Delsarte–Yudin bounds for 44 particles on the sphere S⁷ with the attractive–repulsive power law r⁴ − 8r

N = 44 classical particles lie on the unit sphere in ℝ⁸, and r is the chord between two. The energy E sums r⁴ − 8r over all 946 pairs, and E₀ is its minimum. Particles may coincide.

Bounds are rounded outwards (lower ones down, upper ones up). Gaps and the slack on the trial come from the printed bounds.

Write r⁴ − 8r as f(t), with t = x·y = 1 − r²/2. The zonal polynomials of S⁷ are P₁ = t, P₂ = (8t² − 1)/7, P₃ = (10t³ − 3t)/7, P₄ = (40t⁴ − 20t² + 1)/21, P₅ = (56t⁵ − 40t³ + 5t)/21, … By the addition theorem, each structure factor S_k = 1 + (1/22) Σ_pairs P_k(t) is a sum of squares. For h = Σ c_k P_k,
E = 968 c₀ − 22 h(1) + Σ_pairs (f − h) + 22 Σ_(k≥1) c_k S_k,
so E₀ ≥ 968 c₀ − 22 h(1) if h ≤ f and c₁, c₂, … ≥ 0. Numerically f = −6.61 − 2.07 P₁ + 5.03 P₂ + 0.771 P₃ + 0.482 P₄ + 0.335 P₅ + 0.249 P₆ + … The negative P₁ term rules out h = f.

Linear programs find h, and interval arithmetic proves h ≤ f. The dual optimum (uncertified) gives a particle w partners at each contact point t, and its first negative S_k shows the least degree worth trying next.
degree | t (w) with w ≥ 0.01 | f(t) | lower bound | next S_k ≤ −0.002 (k ≤ 14) | seconds
1 | 0.206 (43) | −7.56 | −7152 | S₂ = −3.1 | 0.01
2 | 0.323 (43) | −7.476 | −7072 | S₃ = −2.9 | 0.03
3 | 0.187 (37.5), 0.759 (5.5) | −7.557, −5.322 | −6878 | – | 0.04

The best of 300 descents has, numerically, 15 kinds of site, with t from −0.307 to 0.606. Its S_k start 13, 1.5, 0.0052, 0.22, 0.40, 0.91. Its verified energy gives −6878 ≤ E₀ ≤ −6759. Random positions average −6257, so the correlation energy (the amount that the upper bound saves) is 502. Relative to the correlation energy, the gap is 78% at degree 1, 62% at 2 and 24% at 3.

A short certificate is exactly
h = −7.156 + 1.63 P₂ + 3.32 P₃,
with h ≤ f proved on 17 subintervals. It has h(1) = −2.206 against f(1) = 0, so E₀ ≥ −6879. Its slack on the trial is 120. From unrounded values, the S_k supply 45.4% of that, including S₂ (45.1%). The table shares out the rest, assigning the trial's pairs to the nearest local minimum of f − h.
t | P₂, P₃ | f | h | pairs | share of slack
0.188 | −0.102, −0.071 | −7.558 | −7.559 | 622 | 43.7%
0.76 | 0.517, 0.301 | −5.312 | −5.312 | 324 | 10.9%

The same h gives E₀ ≥ −3.578N² + 1.103N for every N.
N | lower | upper
42 | −6266 | −6156
43 | −6569 | −6454
44 | −6879 | −6759
45 | −7196 | −7071
46 | −7521 | −7390